A quantum dot of six unit cubes in two layers

Layer 1:
· · A B
C D E ·

Layer 2:
· · · ·
· F · ·

Layers are stacked along z, with x to the right and y up the page. Bound the lowest eigenvalue λ of the continuum −∇² in the union of A to F, with ψ = 0 on its surface. Then bound the probabilities of some well-occupied cubes.

Bounds, including those on probabilities, are rounded outwards (lower ones down, upper ones up). Gaps and the probabilities' ranges come from the printed bounds.

Enlarging the dot lowers λ, so the enclosing 4×2×2 box gives λ ≥ π²(1/16 + 1/4 + 1/4) ≥ 5.551. The ball of the same volume 6, with a radius just under 1.1273, lies lower too (Faber–Krahn), so λ ≥ π²/1.1273² ≥ 7.766. Along a wall-to-wall chord of length ℓ, the kinetic energy is at least π²/ℓ² per unit probability. Summed over the axis-parallel chords through a point, 1/ℓ² is 1/9 + 1/4 + 1 = 49/36 in D and E; 1/4 + 1/4 + 1 = 3/2 in A; 1/9 + 1 + 1 = 19/9 in C; 1/4 + 1 + 1 = 9/4 in B and F. So λ ≥ 49π²/36 ≥ 13.43.

A plane section, which costs at least its own lowest level (certified separately), can replace two of the chords. Each cube then pays for its section and for the chord normal to it.

normal | sections and their lower bounds | a cheapest cube | λ ≥
x | AE, DF 12.33; B, C 19.73 | D: 12.33 + π²/9 | 13.42
y | CDEF 8.10; AB 12.33 | E: 8.10 + π²/4 | 10.56
z | ABCDE 8.51; F 19.73 | D: 8.51 + π²/4 | 10.97

The inscribed 3×1×1 box CDE gives λ ≤ 19π²/9 ≤ 20.84. A better trial state mixes the normalized ground states of four boxes, each extended by zero: u₁ on CDE (3×1×1, level 20.84), u₂ on AB (2×1×1, level 22.21), u₃ on AE (1×2×1, level 22.21) and u₄ on DF (1×1×2, level 22.21). Where they overlap, (∫uᵢuⱼ, ∫∇uᵢ·∇uⱼ) is (0.214, 2.89) for u₁u₃; (0.429, 5.78) for u₁u₄; (0.360, 5.34) for u₂u₃. These are rounded to the safe side, and ψ = 10u₁ + 2u₂ + 4u₃ + 7u₄ has ∫ψ² ≥ 251.94 and ∫|∇ψ|² ≤ 4742.33, so λ ≤ 18.83.

Hersch's method gives each shared face its own number p, and adds p∫ψ² over that face to the energy on one side and −p∫ψ² on the other, which changes nothing in total. Each cube then separates into intervals with these Robin coefficients at their ends (∞ at walls), and λ is at least the lowest cube's level. The table gives each interval's two coefficients and its ground state, with rounded constants and coordinates measured within the cube, and adds up the exact levels, each rounded down.

cube | x ends: ground state | y | z | level ≥
A | (∞, 2): sin(2.29x) | (−0.6, ∞): sin(1.05(1−y)) | (∞, ∞): sin(πz) | 5.23 + 1.10 + 9.86 = 16.19
B | (−2, ∞): sinh(1.92(1−x)) | (∞, ∞): sin(πy) | (∞, ∞): sin(πz) | −3.67 + 9.86 + 9.86 = 16.05
C | (∞, −2): sinh(1.92x) | (∞, ∞): sin(πy) | (∞, ∞): sin(πz) | −3.67 + 9.86 + 9.86 = 16.05
D | (2, −0.1): sin(1.01x + 0.47) | (∞, ∞): sin(πy) | (∞, 2): sin(2.29z) | 1.01 + 9.86 + 5.23 = 16.10
E | (0.1, ∞): sin(1.63(1−x)) | (∞, 0.6): sin(1.88y) | (∞, ∞): sin(πz) | 2.66 + 3.53 + 9.86 = 16.05
F | (∞, ∞): sin(πx) | (∞, ∞): sin(πy) | (−2, ∞): sinh(1.92(1−z)) | 9.86 + 9.86 − 3.67 = 16.05

Hence λ ≥ 16.05, set by B, C, E and F, which beats the planes' 13.42. Subdividing tightens this. Each row below uses the optimal p on its grid for the lower bound, and Rayleigh–Ritz with piecewise triquadratic functions for the upper one. Graded parts grow as 1:3:5 from both ends.

parts per side | numbers p | functions | lower | upper | gap/upper | time
1 | 5 | 11 | 16.11 | 17.87 | 9.8% | 6 ms
2 equal | 92 | 207 | 16.59 | 17.65 | 6.0% | 20 ms
4 equal | 944 | 2303 | 17.03 | 17.50 | 2.7% | 0.1 s
4 graded | 944 | 2303 | 17.14 | 17.48 | 1.9% | 0.2 s
6 graded | 3420 | 8591 | 17.28 | 17.46 | 1.0% | 0.6 s

Add a potential ±v where the ground state has probability P. As a trial state it gives λ(±v) ≤ λ ± vP, so with λ ≤ 17.46, Hersch's lower bounds on λ(+v) and λ(−v) confine P.

place | v | λ(+v) ≥ | λ(−v) ≥ | proved range of P | best trial state
D | 2 | 17.87 | 16.05 | 20.5% to 70.5% | 48.5%
E | 5 | 17.94 | 14.99 | 9.6% to 49.4% | 26.0%
A | 5 | 17.41 | 15.38 | at most 41.6% | 10.4%